Stretching zero-point energy of AgH₂⁻

Consider the 2 bonds of AgH₂⁻, leaving out all other motion: 1 and 2 are Ag–H (1.704 Å, a = 1.53 Å⁻¹). With Δrᵢ a bond's extension and aᵢ its Morse parameter, let xᵢ = aᵢΔrᵢ ∈ ℝ, pᵢ = −i∂/∂xᵢ and yᵢ = 1 − exp(−xᵢ). Wilson's kinetic matrix and B3LYP/def2-TZVPPD force constants, rounded and without couplings under 0.4%, give symmetric matrices g and f. In cm⁻¹, H = p·gp + y·fy, with

p·gp = 39.5(p₁² + p₂²) − 0.74p₁p₂,
y·fy = 14700(y₁² + y₂²) + 3500y₁y₂.

Bound its lowest eigenvalue E. All claims are about this model, not about experiment.

Bounds, including any figure marked "at least" or "at most", are rounded outwards (lower ones down, upper ones up); within lower bounds, ε and d·η/2 are rounded up, and the bonds' energies down, while the full N is shrunk slightly. The percentages below come from the printed numbers.

Uncoupled, each bond would be a Morse oscillator with energy √(gᵢᵢfᵢᵢ) − gᵢᵢ/4, in all 2·752.1289 = 1504.2578. Since |2gᵢⱼpᵢpⱼ| ≤ ε(gᵢᵢpᵢ² + gⱼⱼpⱼ²) for ε = |gᵢⱼ|/√(gᵢᵢgⱼⱼ), and likewise for f, paying for the cross terms leaves the shares (0.99, 0.99) of the gᵢᵢ and (0.88, 0.88) of the fᵢᵢ. So E ≥ 2·701.46 = 1402.92, and with one quantum in bond 1 the next level is at least 2747.19.

Completing a square with any vector field F(x) gives p·gp ≥ div F − F·g⁻¹F. Take F = N(y − η) for a matrix N with diagonal d, so that div F = Σdᵢ(1 − yᵢ), and put η = f⁻¹d/2. What remains is a quadratic form, and

E ≥ tr N − d·η/2 whenever f − Nᵀg⁻¹N ⪰ 0.

For N = diag(718.5, 718.5) that matrix has the pivots 1630, 3.72, and E ≥ 1437 − 15.70. The choice N = √(gf) makes the matrix vanish. Its trace is half the sum of the harmonic frequencies 1437.1, 1604.6, which before their rounding is at least 1520.853. It has d = (760.43, 760.43) and η = (0.0231, 0.0231), whose unrounded values give d·η/2 ≤ 17.576. A rounded version that passes the test exactly is N = [760.42, 41.88; 41.88, 760.42], which gives 1503.264.

From above, take the product of exp(−bᵢ(1 − mᵢ)xᵢ + bᵢyᵢ), with b = (19.29, 19.29) and means ⟨y⟩ = m = (0.0232, 0.0232). Its energy is 744.28 (kinetic) + 744.37 (variances) + 17.71 (m·fm). Ritz's method multiplies it by polynomials in y. Each distance below is to the best opposite bound, 1503.307150 or 1503.307173, relative to the anharmonic correction 17.576.

method | bound | distance | time
N diagonal | ≥ 1421.30 | 467% | 10 ms
N full (4 entries) | ≥ 1503.277 | 0.17% | 2 ms
degree 0 (1 function) | ≤ 1506.4 | 18% | 10 ms
degree 2 (6 functions) | ≤ 1503.373 | 0.37% | 10 ms
degree 4 (15 functions) | ≤ 1503.30760 | 0.0026% | 10 ms
degree 6 (28 functions) | ≤ 1503.307173 | 0.00013% | 10 ms

Temple's inequality, with the variance 0.02804 at degree 6 and the next level's bound 2747.19, gives E ≥ 1503.307150. That beats the full N. So 1503.307150 ≤ E ≤ 1503.307173 for AgH₂⁻, and the uncoupled value is too high by at least 0.95.

Relative to the diagonal, bonds 1 and 2 are coupled by −0.009 in g and 0.119 in f, and their y's have correlation −0.064 in the Ritz state. Ignoring it costs at most 83 from below (N diagonal) and at most 3.1 from above (a product).

For other masses, recalculate the full N, and the Ritz value at degree 6 with b and m adapted to the new g. A deuteron on bond 1 makes g₁₁ = 19.94 and 1287.303 ≤ E ≤ 1287.326.

Gaps and ratios use the printed bounds unless stated. Intermediate decimals and uncertified values are each rounded from full precision. The final lower bound is from Temple's inequality. The rounded N that is printed proves less.